Two qubits with Heisenberg exchange, and two modes with anisotropic and longitudinal coupling

With Pauli matrices X, Y, Z and untruncated oscillators a and b, in units of a's quantum,
H = 0.5(Z₁ + Z₂) + 0.25(X₁X₂ + Y₁Y₂ + Z₁Z₂) + a†a + 1.5b†b + [(0.6(X₁ + X₂) + 0.3i(Y₁ + Y₂))a† + h.c.] + 0.5Z₂(b + b†).
Bound the ground energy E from below, by sums of squares and by constraints on the ground state's moments.

Bounds are rounded outwards (lower ones down, upper ones up). Gaps and percentages come from the printed numbers, unless stated otherwise.

H is real and commutes with Z₁Z₂(−1)^(a†a). A Ritz state with up to 12 quanta gives E ≤ −1.76011886, which is S ≈ 1.01 below the uncoupled level at −0.750. Dropping the squares A†A with A = 0.6(X₁ + X₂) + 0.3i(Y₁ + Y₂) + a and 1.5A†A with A = (1/3)Z₂ + b leaves −16/15 + 0.86(Z₁ + Z₂) − 0.47X₁X₂ + 0.07Y₁Y₂ + 0.25Z₁Z₂, so E ≥ −2.6195, a gap of 0.85 S.

Any other squares A†A may be dropped too, if what remains acts on the qubits alone. Letting A combine a, a†, b, b† and qubit operators of the same symmetry gives −1.9434, closing 79% of that gap. Further terms in A, the best pair first, with the runners-up in brackets:
Z₁a and Z₁a†: −1.8599, 88% closed (in their place, the pair with Z₂a would reach about −1.8599 and that with iY₂b −1.8961).
iY₂b and iY₂b†: −1.8101, 94% closed (in their place, the pair with iZ₁Y₂b would reach about −1.8101 and that with iY₂a −1.8118).
Z₂a and Z₂a†: −1.7884, 97% closed (in their place, the pair with Z₁X₂b would reach about −1.7945 and that with X₂b −1.7953).
X₁X₂a and X₁X₂a†: −1.7733, 98% closed (in their place, the pair with iY₁X₂a would reach about −1.7747 and that with iX₁Y₂a −1.7794).
X₂b and X₂b†: −1.7678, 99% closed (in their place, the pair with Z₁Z₂a would reach about −1.7695 and that with iY₁X₂a −1.7701).

Pruned and rounded, such a certificate is H = R + Σ Qᵢⱼvᵢ†vⱼ, with Q positive semidefinite and given by its lower triangle:
v = (X₁, iY₁, X₂, iY₂, iY₁Z₂, iZ₁Y₂, a, a†, Z₁a, Z₁a†),
Q = [0.436; −0.288, 0.258; 0.351, −0.16, 0.367; −0.007, −0.025, −0.04, 0.016; −0.216, 0.21, −0.099, −0.027, 0.179; 0.249, −0.263, 0.091, 0.041, −0.226, 0.293; 0.448, −0.177, 0.499, −0.064, −0.096, 0.073, 0.695; 0.152, −0.121, 0.101, 0.007, −0.096, 0.117, 0.12, 0.061; 0.178, −0.173, 0.081, 0.022, −0.146, 0.186, 0.079, 0.079, 0.122; −0.178, 0.173, −0.081, −0.022, 0.146, −0.185, −0.079, −0.079, −0.12, 0.122].
v = (Z₂, b),
Q = [0.169; 0.5, 1.5].
Expanding reproduces H's terms with oscillators, for example:
X₁a: 0.448 + 0.152 − 0.173 + 0.173 = 0.6
iY₁a: −0.178 − 0.178 + 0.177 − 0.121 = −0.3
X₂a: 0.499 + 0.101 = 0.6
iY₂a: 0.064 + 0.007 − 0.186 − 0.185 = −0.3
Z₂b: 0.5
a†a: 0.695 + 0.061 + 0.122 + 0.122 = 1
b†b: 1.5
X₁Z₂a: −0.146 + 0.146 = 0
iY₁Z₂a: 0.096 − 0.096 = 0
Z₁X₂a: 0.081 − 0.081 = 0
What remains is R = −1.901, so E ≥ −1.901. This short version closes 84% of the first gap.

Allowing every A that is linear in the oscillators is the same as minimizing ⟨H⟩ over moments of degree 2 with all ⟨A†A⟩ ≥ 0, and gives −1.7636. An eigenstate also has ⟨[H, O]⟩ = 0, which that optimum violates. Of the most violated cases, these four gain most, with shares from unrounded bounds:
[H, X₁a] = −0.6 + 0.3Z₁ − 0.6X₁X₂ − 0.3iX₁Y₂ − X₁a + iY₁a + 0.5i(Y₁Z₂a − Z₁Y₂a) − 0.6(Z₁a² − Z₁a†a) has the mean 0.017. Imposed alone, it closes 5.2% of what is left.
[H, Z₂b] = −0.5 − 1.5Z₂b − 0.5i(X₁Y₂b − Y₁X₂b) + 0.6(X₂ab − X₂a†b) − 1.2i(Y₂ab + Y₂a†b) has the mean 0.016. Imposed alone, it closes 2.4% of what is left.
[H, X₂a] = −0.6 + 0.3Z₂ − 0.6X₁X₂ − 0.3iY₁X₂ − X₂a + iY₂a − 0.5i(Y₁Z₂a − Z₁Y₂a) − 0.6(Z₂a² − Z₂a†a) + i(Y₂ab + Y₂b†a) has the mean 0.013. Imposed alone, it closes 2.3% of what is left.
[H, iX₁Y₂b] = 0.5X₁X₂ + 0.5(Z₁b − Z₂b) + X₁X₂b − Y₁Y₂b − 1.5iX₁Y₂b − 1.2(X₁Z₂ab + X₁Z₂a†b) − 0.6i(Z₁Y₂ab − Z₁Y₂a†b) + X₁X₂b² + X₁X₂b†b has the mean −0.018. Imposed alone, it closes 1.4% of what is left.
A ground state has ⟨O†[H, O]⟩ ≥ 0 as well, since O cannot lower its energy. The cases that limit the fourth moments are
O = a²: ⟨1.2(X₁a†²a + X₂a†²a) + 0.6i(Y₁a†²a + Y₂a†²a) + 2a†²a²⟩ ≤ 0.
O = ab: ⟨0.5Z₂a†b†a + 0.6(X₁a†b†b + X₂a†b†b) + 0.3i(Y₁a†b†b + Y₂a†b†b) + 2.5a†b†ab⟩ ≤ 0.
O = b²: ⟨Z₂b†²b + 3b†²b²⟩ ≤ 0.

In the table O runs over the products whose commutator fits the degree, and ⟨Oᵢ†[H, Oⱼ]⟩ is a positive matrix.
constraints | moments | lower bound | gap/S | time
degree 2: squares | 65 | −1.7636 | 0.0034 | 20 ms
and [H, O] | 65 | −1.7621 | 0.0020 | 20 ms
and O†[H, O] | 65 | −1.7621 | 0.0020 | 40 ms
degree 4: squares alone | 291 | −1.7636 | 0.0034 | 0.2 s
and O†[H, O] for O = a², ab, b² | 291 | −1.76041 | 2.9e-4 | 0.2 s
and [H, O] | 291 | −1.76024 | 1.2e-4 | 0.2 s
and O†[H, O] | 291 | −1.76011889 | 3.0e-8 | 0.9 s
Squares of degree 4 alone gain nothing, as their quartic terms cannot cancel. The solver's residuals are bounded with the ground state's ‖aᵏψ‖ ≤ 1.8ᵏ and ‖bᵏψ‖ ≤ (1/3)ᵏ, which follow from taking those powers for O. Maximizing ⟨H⟩ under the last row's constraints gives E ≤ −1.760089 with no trial state.

With ⟨H⟩ held below the Ritz bound, the sixth row encloses these moments of the equal mixture of ground states:
moment | first row's optimum (uncertified) | proved
⟨Z₁⟩ | −0.556 | [−0.5585, −0.5574]
⟨Z₂⟩ | −0.607 | [−0.6143, −0.6134]
⟨X₁X₂⟩ | 0.511 | [0.507, 0.509]
⟨Y₁Y₂⟩ | 0.077 | [0.0753, 0.0760]
⟨Z₁Z₂⟩ | 0.386 | [0.389, 0.391]
⟨X₁a⟩ | −0.713 | [−0.706, −0.704]
⟨iY₁a⟩ | 0.249 | [0.2475, 0.2484]
⟨X₂a⟩ | −0.667 | [−0.660, −0.657]
⟨iY₂a⟩ | 0.227 | [0.2274, 0.2280]